Local energies for the Bose–Hubbard model on an open chain of four sites

The bonds ⟨ij⟩ are 1–2, 2–3, 3–4. N bosons have H = −Σ t(bᵢ†bⱼ + bⱼ†bᵢ) + Σ U nᵢ(nᵢ − 1)/2. Enclose the lowest eigenvalue E₀ for
  (a) N = 3; t = 1; U = 20
  (b) N = 3; t = 1 on 2–3 and 3 elsewhere; U = −2 on sites 1, 4 and −1 elsewhere
  (c) N = 3; t = 3; U = 2

Bounds are rounded outwards (lower ones down, upper ones up). Percentages come from the rounded numbers as printed.

(a) Use the symmetric wavefunction ψ of the N positions, labelled by the sites' occupations. A hop from a site with n bosons then carries a factor n. No off-diagonal element is positive, so by Perron–Frobenius some ground state is nonnegative and has every symmetry. Up to the site permutation (1 4)(2 3), the amplitudes (with their weights) are ψ₁ on 3000 (2), ψ₂ on 2100 (6), ψ₃ on 2010 (6), ψ₄ on 2001 (6), ψ₅ on 1200 (6), ψ₆ on 1110 (12), ψ₇ on 1101 (12), ψ₈ on 1020 (6), ψ₉ on 0300 (2), ψ₁₀ on 0210 (6). The weight w counts the configurations that share an amplitude, times N!/Π nᵢ!. H is symmetric for the squared norm Σ wψ², and ⟨H⟩ = Σ wψ(Hψ)/Σ wψ². On the amplitudes, H acts as
  (Hψ)₁ = 60ψ₁ − 3ψ₂
  (Hψ)₂ = −ψ₁ + 20ψ₂ − ψ₃ − 2ψ₅
  (Hψ)₃ = −ψ₂ + 20ψ₃ − ψ₄ − 2ψ₆
  (Hψ)₄ = −ψ₃ + 20ψ₄ − 2ψ₇
  (Hψ)₅ = −2ψ₂ + 20ψ₅ − 2ψ₆ − ψ₉
  (Hψ)₆ = −ψ₃ − ψ₅ − ψ₇ − ψ₈ − ψ₁₀
  (Hψ)₇ = −ψ₄ − ψ₆ − ψ₇ − ψ₈
  (Hψ)₈ = −2ψ₆ − 2ψ₇ + 20ψ₈ − ψ₁₀
  (Hψ)₉ = −3ψ₅ + 60ψ₉ − 3ψ₁₀
  (Hψ)₁₀ = −2ψ₆ − ψ₈ − ψ₉ + 18ψ₁₀
The row sums are 57, 16, 16, 17, 15, −5, −4, 15, 54, 14, so E₀ ≥ −5 (Gershgorin).

For any positive ψ, the lowest level is a weighted average of the entry-by-entry ratios Hψ/ψ, as the overlap of ψ with that nonnegative ground state shows. So the least ratio is a lower bound (Barta), while ⟨H⟩ is an upper bound. ψ = (1, 1, 1, 1, 1, 4, 5, 1, 1, 1) gives Hψ = (57, 16, 10, 9, 9, −9, −11, 1, 54, 8), with ratios 57, 16, 10, 9, 9, −2.25, −2.2, 1, 54, 8. The least gives E₀ ≥ −9/4 = −2.25, and ⟨H⟩ = (114 + 96 + 60 + 54 + 54 − 432 − 660 + 6 + 108 + 48)/(2 + 6 + 6 + 6 + 6 + 192 + 300 + 6 + 2 + 6) = −138/133 ≤ −1.0375.

ψ = (1, 1, 2, 2, 2, 15, 20, 4, 1, 2) gives Hψ = (57, 13, 7, −2, 7, −30, −41, 8, 48, 1), with ratios 57, 13, 3.5, −1, 3.5, −2, −2.05, 2, 48, 0.5. The least gives E₀ ≥ −2.05, and ⟨H⟩ = (114 + 78 + 84 − 24 + 84 − 5400 − 9840 + 192 + 96 + 12)/(2 + 6 + 24 + 24 + 24 + 2700 + 4800 + 96 + 2 + 24) = −7302/3851 ≤ −1.8961.

Hence −2.05 ≤ E₀ ≤ −1.8961, a gap of 8.1% of the trial energy's depth below the best unsymmetrized configuration (at 0). Numerically (uncertified) E₀ ≈ −1.9543, so the lower bound has 62% of the slack.

(b) Now
  (Hψ)₁ = −6ψ₁ − 9ψ₂
  (Hψ)₂ = −3ψ₁ − 2ψ₂ − ψ₃ − 6ψ₅
  (Hψ)₃ = −ψ₂ − 2ψ₃ − 3ψ₄ − 6ψ₆
  (Hψ)₄ = −3ψ₃ − 2ψ₄ − 6ψ₇
  (Hψ)₅ = −6ψ₂ − ψ₅ − 2ψ₆ − 3ψ₉
  (Hψ)₆ = −3ψ₃ − ψ₅ − 3ψ₇ − ψ₈ − 3ψ₁₀
  (Hψ)₇ = −3ψ₄ − 3ψ₆ − ψ₇ − 3ψ₈
  (Hψ)₈ = −2ψ₆ − 6ψ₇ − ψ₈ − 3ψ₁₀
  (Hψ)₉ = −9ψ₅ − 3ψ₉ − 3ψ₁₀
  (Hψ)₁₀ = −6ψ₆ − 3ψ₈ − ψ₉ − 3ψ₁₀
The row sums are −15, −12, −12, −11, −12, −11, −10, −12, −15, −13, so E₀ ≥ −15.

ψ = (4, 3, 3, 2, 3, 3, 2, 3, 4, 4) gives Hψ = (−51, −39, −33, −25, −39, −33, −26, −33, −51, −43), with ratios −12.75, −13, −11, −12.5, −13, −11, −13, −11, −12.75, −10.75. The least gives E₀ ≥ −13, and ⟨H⟩ = (−408 − 702 − 594 − 300 − 702 − 1188 − 624 − 594 − 408 − 1032)/(32 + 54 + 54 + 24 + 54 + 108 + 48 + 54 + 32 + 96) = −1638/139 ≤ −11.7841.

ψ = (20, 14, 7, 5, 13, 7, 5, 6, 15, 8) gives Hψ = (−246, −173, −85, −61, −156, −79, −59, −74, −186, −99), with ratios of about −12.3, −12.36, −12.14, −12.2, −12, −11.29, −11.8, −12.33, −12.4, −12.375. The least gives E₀ ≥ −62/5 = −12.4, and ⟨H⟩ = (−9840 − 14532 − 3570 − 1830 − 12168 − 6636 − 3540 − 2664 − 5580 − 4752)/(800 + 1176 + 294 + 150 + 1014 + 588 + 300 + 216 + 450 + 384) ≤ −12.1206.

Hence −12.4 ≤ E₀ ≤ −12.1206, a gap of 4.6% of the trial energy's depth below the best unsymmetrized configuration (at −6). Numerically E₀ ≈ −12.1414, so the lower bound has 93% of the slack.

(c) Now
  (Hψ)₁ = 6ψ₁ − 9ψ₂
  (Hψ)₂ = −3ψ₁ + 2ψ₂ − 3ψ₃ − 6ψ₅
  (Hψ)₃ = −3ψ₂ + 2ψ₃ − 3ψ₄ − 6ψ₆
  (Hψ)₄ = −3ψ₃ + 2ψ₄ − 6ψ₇
  (Hψ)₅ = −6ψ₂ + 2ψ₅ − 6ψ₆ − 3ψ₉
  (Hψ)₆ = −3ψ₃ − 3ψ₅ − 3ψ₇ − 3ψ₈ − 3ψ₁₀
  (Hψ)₇ = −3ψ₄ − 3ψ₆ − 3ψ₇ − 3ψ₈
  (Hψ)₈ = −6ψ₆ − 6ψ₇ + 2ψ₈ − 3ψ₁₀
  (Hψ)₉ = −9ψ₅ + 6ψ₉ − 9ψ₁₀
  (Hψ)₁₀ = −6ψ₆ − 3ψ₈ − 3ψ₉ − 4ψ₁₀
The row sums are −3, −10, −10, −7, −13, −15, −12, −13, −12, −16, so E₀ ≥ −16.

ψ = (1, 2, 3, 2, 3, 4, 3, 4, 4, 5) gives Hψ = (−12, −26, −30, −23, −42, −54, −39, −49, −48, −68), with ratios −12, −13, −10, −11.5, −14, −13.5, −13, −12.25, −12, −13.6. The least gives E₀ ≥ −14, and ⟨H⟩ = (−24 − 312 − 540 − 276 − 756 − 2592 − 1404 − 1176 − 384 − 2040)/(2 + 24 + 54 + 24 + 54 + 192 + 108 + 96 + 32 + 150) = −297/23 ≤ −12.9130.

ψ = (4, 7, 9, 6, 11, 14, 10, 13, 14, 18) gives Hψ = (−39, −91, −105, −75, −146, −183, −129, −172, −177, −237), with ratios of about −9.75, −13, −11.67, −12.5, −13.27, −13.07, −12.9, −13.23, −12.64, −13.17. The least gives E₀ ≥ −146/11 ≥ −13.2728, and ⟨H⟩ = (−312 − 3822 − 5670 − 2700 − 9636 − 30744 − 15480 − 13416 − 4956 − 25596)/(32 + 294 + 486 + 216 + 726 + 2352 + 1200 + 1014 + 392 + 1944) ≤ −12.9773.

Hence −13.2728 ≤ E₀ ≤ −12.9773, a gap of 2.3% of the trial energy's depth below the best unsymmetrized configuration (at 0). Numerically E₀ ≈ −12.9904, so the lower bound has 96% of the slack.